The best order of 6 unequal line charges in a quartic well

6 classical particles move on the x axis: 3 of kind A (charge q = 1, trap energy 0.25x⁴), 2 of kind B (charge q = 6, trap energy 1.5x⁴) and 1 of kind C (charge q = 9, trap energy 2.25x⁴). A pair at distance r adds −qq′ ln r. Find the order in the ground state, and enclose its energy E₀.

Bounds, including the cost of other orders, are rounded outwards (lower ones down, upper ones up), and the closest rival's energy down and its slack up. Percentages come from the printed bounds.

In a fixed order each pair energy is convex in x′ − x, so it lies above its tangent at trial positions, a constant force qq′/r. The particles then decouple. With G the net force on one from the others, minimizing qx⁴/4 − Gx gives E ≥ E_trial − Σ [qx⁴/4 − Gx + ¾(G⁴/q)^(1/3)] for that whole order. Take BBAAAC at −2.05, −0.87, 0.09, 0.47, 0.84, 1.83. For each later particle, a row gives the distance, the pair energy and the force on that particle.
B₁ | 1.18, −5.9585, 30.508 | 2.14, −4.5648, 2.804 | 2.52, −5.5456, 2.381 | 2.89, −6.3675, 2.076 | 3.88, −73.2151, 13.918
B₂ | 0.96, 0.2449, 6.25 | 1.34, −1.756, 4.478 | 1.71, −3.219, 3.509 | 2.7, −53.6356, 20
A₃ | 0.38, 0.9676, 2.632 | 0.75, 0.2877, 1.333 | 1.74, −4.985, 5.172
A₄ | 0.37, 0.9943, 2.703 | 1.36, −2.7674, 6.618
A₅ | 0.99, 0.0905, 9.091
particle | G | qx³ | slack
B₁ | −51.687 | −51.691 | 9.3×10⁻⁸
B₂ | −3.729 | −3.951 | 0.0018
A₃ | −0.083 | 0.001 | 0.035
A₄ | 0.17 | 0.104 | 0.0029
A₅ | 0.53 | 0.593 | 0.00095
C₆ | 54.799 | 55.156 | 0.00071
The rows' pair energies sum to −95.6515 − 58.3657 − 3.7297 − 1.7731 + 0.0905, and the trap adds 52.7216. The minimum for BBAAAC is therefore in [−106.750, −106.707].

trial for BBAAAC | lower | upper | gap/(Σ_pairs qq′)
equal spacing 0.8 from −1.9, matched to the equilibrium | −160 | −95 | 31%
equilibrium rounded to 0.1 | −109.0 | −106.4 | 1.2%
equilibrium rounded to 0.01 | −106.750 | −106.707 | 0.020%
equilibrium rounded to 0.001 | −106.70935 | −106.70916 | 9.0×10⁻⁵%
Here Σ_pairs qq′ = 210.

The closest rival, BABAAC, taken at −2.05, −1.37, −0.57, 0.42, 0.81, 1.82, has the unbalanced forces 0.062, 0.056, −0.067, −0.018, 0.026, 0.451, so it can't go below its energy less its slack, −105.834 − 0.003 = −105.837. Certifying all 30 orders (up to reflection) at their equilibria, in interval arithmetic, took 0.06 s. The table has the lowest 14 and the highest two.
rank | order | spacings | E, at least
1 | BBAAAC | 1.18, 0.95, 0.38, 0.37, 0.99 | −106.70918
2 | BABAAC | 0.68, 0.80, 0.99, 0.39, 1.01 | −105.835
3 | ABBAAC | 0.63, 1.27, 1.00, 0.39, 1.01 | −105.50
4 | ACAABB | 0.83, 1.09, 0.42, 0.99, 1.19 | −105.46
5 | BAABAC | 0.66, 0.31, 0.85, 1.01, 1.05 | −105.05
6 | ABABAC | 0.63, 0.73, 0.88, 1.02, 1.05 | −104.83
7 | BAAABC | 0.65, 0.29, 0.32, 0.91, 1.69 | −104.60
8 | ACABAB | 0.83, 1.13, 1.05, 0.81, 0.69 | −104.49
9 | ABAABC | 0.63, 0.70, 0.34, 0.93, 1.70 | −104.42
10 | ABBACA | 0.63, 1.29, 1.06, 1.14, 0.83 | −104.14
11 | AABBAC | 0.26, 0.61, 1.39, 1.03, 1.06 | −104.08
12 | AABABC | 0.26, 0.61, 0.79, 0.97, 1.71 | −103.78
13 | ACBAAB | 0.83, 1.84, 0.86, 0.31, 0.67 | −103.54
14 | AACABB | 0.26, 0.80, 1.22, 1.05, 1.21 | −103.47
29 | AABCAB | 0.26, 0.62, 1.80, 1.13, 0.72 | −96.78
30 | AABCBA | 0.26, 0.62, 1.81, 1.64, 0.64 | −96.29
The first equilibrium's energy is at most −106.70917. So −106.70918 ≤ E₀ ≤ −106.70917, and the ground state is BBAAAC. Any inequivalent order costs at least 0.87 more, about 0.41% of Σ_pairs qq′.